The best order of 6 unequal line charges in a linear harmonic trap

6 classical particles move on the x axis: 1 of kind A (charge q = 1, trap energy 0.5x²), 3 of kind B (charge q = 2, trap energy x²), 1 of kind C (charge q = 4, trap energy 2x²) and 1 of kind D (charge q = 6, trap energy 3x²). A pair at distance r adds −qq′ ln r. Find the order in the ground state, and enclose its energy E₀.

Bounds, including the cost of other orders, are rounded outwards (lower ones down, upper ones up), and the closest rival's energy down and its slack up. Percentages come from the printed bounds.

Clusters first. Write each trap energy as kx²/2. The k total 17, so Lagrange's identity bounds the trap energy below by Σ_pairs kk′r²/34, and each pair can be minimized alone.
pair | number | energy | best r | minimum
AB | 3 | (1/17)r² − 2 ln r | 4.123 | −1.8332
AC | 1 | (2/17)r² − 4 ln r | 4.123 | −3.6664
AD | 1 | (3/17)r² − 6 ln r | 4.123 | −5.4996
BB | 3 | (2/17)r² − 4 ln r | 4.123 | −3.6664
BC | 3 | (4/17)r² − 8 ln r | 4.123 | −7.3329
BD | 3 | (6/17)r² − 12 ln r | 4.123 | −10.9993
CD | 1 | (12/17)r² − 24 ln r | 4.123 | −21.9986
So E₀ ≥ −102.66. The sum of a triple's three such pair energies has the minimum (certified as below) ABB −6.522 (×3), ACB −11.760 (×3), ADB −17.128 (×3), ADC −29.080 (×1), BBB −9.613 (×1), BCB −16.405 (×3), BDB −23.444 (×3), BDC −36.461 (×3). Each pair lies in 4 triples, and dividing the total by 4 gives E₀ ≥ −93.47. The 15 clusters of 4, divided by 6, give −86.45. The 6 clusters of 5, divided by 4, give −81.30.

In a fixed order each pair energy is convex in x′ − x, so it lies above its tangent at trial positions, a constant force qq′/r. The particles then decouple. With G the net force on one from the others, minimizing kx²/2 − Gx gives E ≥ E_trial − Σ (kx − G)²/(2k) for that whole order. Take ABCDBB at −4.65, −3.46, −1.72, 0.74, 2.81, 4.21. For each later particle, a row gives the distance, the pair energy and the force on that particle.
A₁ | 1.19, −0.34791, 1.681 | 2.93, −4.30001, 1.365 | 5.39, −10.10727, 1.113 | 7.46, −4.01911, 0.268 | 8.86, −4.36309, 0.226
B₂ | 1.74, −4.43108, 4.598 | 4.2, −17.22101, 2.857 | 6.27, −7.34311, 0.638 | 7.67, −8.14927, 0.522
C₃ | 2.46, −21.60387, 9.756 | 4.53, −12.08578, 1.766 | 5.93, −14.24019, 1.349
D₄ | 2.07, −8.73058, 5.797 | 3.47, −14.92986, 3.458
B₅ | 1.4, −1.34589, 2.857
particle | G | kx | slack
A₁ | −4.653 | −4.65 | 4.5×10⁻⁶
B₂ | −6.934 | −6.92 | 4.9×10⁻⁵
C₃ | −6.908 | −6.88 | 9.8×10⁻⁵
D₄ | 4.471 | 4.44 | 8.0×10⁻⁵
B₅ | 5.612 | 5.62 | 1.6×10⁻⁵
B₆ | 8.412 | 8.42 | 1.6×10⁻⁵
The rows' pair energies sum to −23.13739 − 37.14447 − 47.92984 − 23.66044 − 1.34589, and the trap adds 55.96265. The minimum for ABCDBB is therefore in [−77.25565, −77.25537].

trial for ABCDBB | lower | upper | gap/(Σ_pairs qq′)
equal spacing 1.8 from −4.8, matched to the equilibrium | −85 | −74 | 9.8%
equilibrium rounded to 0.1 | −77.319 | −77.230 | 0.079%
equilibrium rounded to 0.01 | −77.25565 | −77.25537 | 0.00025%
equilibrium rounded to 0.001 | −77.255493 | −77.255478 | 1.3×10⁻⁵%
Here Σ_pairs qq′ = 112. Measured from the final upper bound, the cluster bounds leave 23%, 14%, 8.2% and 3.6%.

The closest rival, ABBDCB, taken at −4.7, −3.5, −2.2, −0.2, 2.3, 4.2, has the unbalanced forces 0.1039, 0.0546, −0.1259, −0.1576, −0.082, −0.093, so it can't go below its energy less its slack, −77.1874 − 0.0152 = −77.2026. Certifying all 60 orders (up to reflection) at their equilibria, in interval arithmetic, took 0.1 s. The table has the lowest 14 and the highest two.
rank | order | spacings | E, at least
1 | ABCDBB | 1.19, 1.74, 2.46, 2.07, 1.40 | −77.255483
2 | ABBDCB | 1.17, 1.28, 2.00, 2.50, 1.89 | −77.1944
3 | ABDCBB | 1.21, 2.15, 2.45, 1.66, 1.38 | −77.1680
4 | BACDBB | 1.09, 1.42, 2.46, 2.07, 1.40 | −77.142
5 | BADCBB | 1.12, 1.82, 2.45, 1.66, 1.38 | −77.069
6 | BABDCB | 1.06, 0.98, 1.99, 2.50, 1.89 | −77.063
7 | BBADCB | 1.36, 0.97, 1.69, 2.50, 1.89 | −77.051
8 | BBDACB | 1.40, 2.06, 1.69, 1.37, 1.87 | −77.044
9 | ABDBCB | 1.21, 2.15, 1.96, 1.63, 1.87 | −77.039
10 | ACBDBB | 1.69, 1.67, 1.97, 2.06, 1.40 | −77.030
11 | ACDBBB | 1.71, 2.55, 1.96, 1.22, 1.36 | −77.004
12 | BADBCB | 1.12, 1.81, 1.96, 1.63, 1.87 | −76.939
13 | ABBCDB | 1.16, 1.25, 1.61, 2.46, 2.32 | −76.905
14 | ABCBDB | 1.18, 1.72, 1.59, 1.97, 2.31 | −76.870
59 | CBABBD | 1.67, 0.86, 0.84, 1.11, 2.00 | −74.86
60 | CBBABD | 1.68, 1.11, 0.84, 0.86, 1.99 | −74.85
The first equilibrium's energy is at most −77.255482. So −77.255483 ≤ E₀ ≤ −77.255482, and the ground state is ABCDBB. Any inequivalent order costs at least 0.061 more, about 0.054% of Σ_pairs qq′.